Electron capture from He⁺ (n = 3) into Na¹⁰⁺ (n = 13)

An electron in ℝ³ has H = −½Δ − 11/r_A − 2/r_B in atomic units, with A and B fixed R apart. In ξ = (r_A+r_B)/R and η = (r_B−r_A)/R, the level 14qσ of NaHe¹²⁺ has axial angular momentum m = 0, one node in ξ and 12 nodes in η, and 15rσ has one more in η (the names are those of the united atom). How close do their energies E come for 50 ≤ R ≤ 70?

Bounds are rounded outwards (lower ones down, upper ones up). Percentages and the tables' bounds on the gap come from the printed numbers.

A's n = 13 parabolic state with n₁ = 1, n₂ = 11 has E ≈ −0.3580 − 2/R − 390/(11R²) − 603.4/R³, and B's n = 3 state with n₂ = 1 has E ≈ −2/9 − 11/R + 99/R³. To order 1/R these uncertified curves meet at 9/(413/3042) = 66.3, and with all their terms at 60.6. Their combinations have 11 + 1 = 12 or 13 nodes in η.

With E = −2p²/R², 2r_Ar_B(H−E) is the sum of X = −∂(ξ²−1)∂ + p²(ξ²−1) − 13Rξ on ξ > 1 and Y = −∂(1−η²)∂ + p²(1−η²) − 9Rη on |η| < 1. Both levels use X's second eigenvalue α, with Y's 13th or 14th β. Those never coincide, so 14qσ and 15rσ can't cross. As α + β grows with p and vanishes at a level, the level is above a trial energy exactly when α + β > 0 there. On Laguerre and Legendre series, X and Y are diagonal plus a sum of squares. Dropping the squares beyond a cut gives exact floors under α and β, and zeroing the coefficients beyond it gives ceilings.
At R = 60.1993 and p = 27.089685, 14qσ has α ≤ −663.3088 and β ≤ 663.3087, so α + β ≤ −0.0001, and 15rσ has α ≥ −663.30885 and β ≥ 663.30899, so α + β ≥ 0.00014. In Y, 733.9(1−η²) − 541.8η crests at η = −0.37 with the value 833.9, 170.6 above 14qσ's β ≈ 663.3, so the electron has to tunnel from B to A.

At 60.1993, cuts at N Laguerre and L Legendre terms give:
N | L | 14qσ | 15rσ | apart by at least | time
4 | 36 | [−0.4124, −0.4049] | [−0.4064, −0.4024] | overlap | 20 ms
4 | 39 | [−0.4064, −0.4049] | [−0.4060, −0.4048] | overlap | 30 ms
5 | 42 | [−0.405017, −0.404999] | [−0.405015, −0.404996] | overlap | 30 ms
6 | 46 | [−0.40500031, −0.40500017] | [−0.40499995, −0.40499981] | 0.00000022 | 30 ms
7 | 46 | [−0.405000193, −0.405000177] | [−0.404999842, −0.404999826] | 0.000000335 | 30 ms
7 | 50 | [−0.405000181, −0.405000179] | [−0.404999831, −0.404999829] | 0.000000348 | 30 ms

From 50 to 70 the two trade places. The last column has each one's probability (uncertified) of being on B's side of the crest in Y's potential.
R | 14qσ | 15rσ | gap ≤ | on B
50 | [−0.443, −0.442] | [−0.421, −0.420] | 0.023 | >0.99, <0.01
60.199 | [−0.40500097, −0.40500096] | [−0.40500029, −0.40500028] | 6.9×10⁻⁷ | 0.93, 0.07
60.1992 | [−0.40500042, −0.40500041] | [−0.40500002, −0.40500001] | 4.1×10⁻⁷ | 0.75, 0.25
60.1993 | [−0.4050001799, −0.4050001798] | [−0.4049998294, −0.4049998293] | 3.51×10⁻⁷ | 0.51, 0.49
60.19945 | [−0.40499992, −0.40499991] | [−0.40499947, −0.40499946] | 4.6×10⁻⁷ | 0.18, 0.82
60.1997 | [−0.40499960, −0.40499959] | [−0.40499876, −0.40499875] | 8.5×10⁻⁷ | 0.04, 0.96
70 | [−0.397, −0.396] | [−0.380, −0.379] | 0.018 | <0.01, >0.99

A table says nothing between its rows, but the product RE falls as R grows, by the virial theorem. So on a stretch [x, y] the gap is at least (y × 15rσ's floor at y − x × 14qσ's ceiling at x)/y. For instance,
on [67.3, 70], (67.3×0.398 − 70×0.38)/70 ≥ 0.00264;
on [65.4, 67.3], (65.4×0.399 − 67.3×0.386)/67.3 ≥ 0.00173;
on [64, 65.4], (64×0.4011 − 65.4×0.3905)/65.4 ≥ 0.00201;
on [60.199313, 60.199339], (60.199313×0.40500015 − 60.199339×0.40499975)/60.199339 ≥ 2.25×10⁻⁷;
on [60.199288, 60.199313], (60.199288×0.4050002 − 60.199313×0.40499981)/60.199313 ≥ 2.21×10⁻⁷;
on [60.199262, 60.199288], (60.199262×0.40500026 − 60.199288×0.40499986)/60.199288 ≥ 2.25×10⁻⁷;
on [52.8, 54.9], (52.8×0.43 − 54.9×0.412)/54.9 ≥ 0.00155;
on [50, 52.8], (50×0.442 − 52.8×0.416)/52.8 ≥ 0.00256.
80 stretches prove a gap of at least 2.00×10⁻⁷, 108 stretches (3.6 s) prove 3.20×10⁻⁷, and 173 stretches (5.8 s) prove 3.45×10⁻⁷. So the least gap is in [3.45×10⁻⁷, 3.51×10⁻⁷], which fixes it to 1.7%; its top end is 0.00016% of He⁺'s n = 3 binding energy.

The slopes of the two series differ by 9/R² − 70.9/R³ − 2107/R⁴ = 0.00200 at R = 60.2. With that, Landau–Zener theory (no bound) gives even odds of capture in one passage at the radial speed π(3.51×10⁻⁷)²/(2 ln 2 × 0.00200) = 1.4×10⁻¹⁰.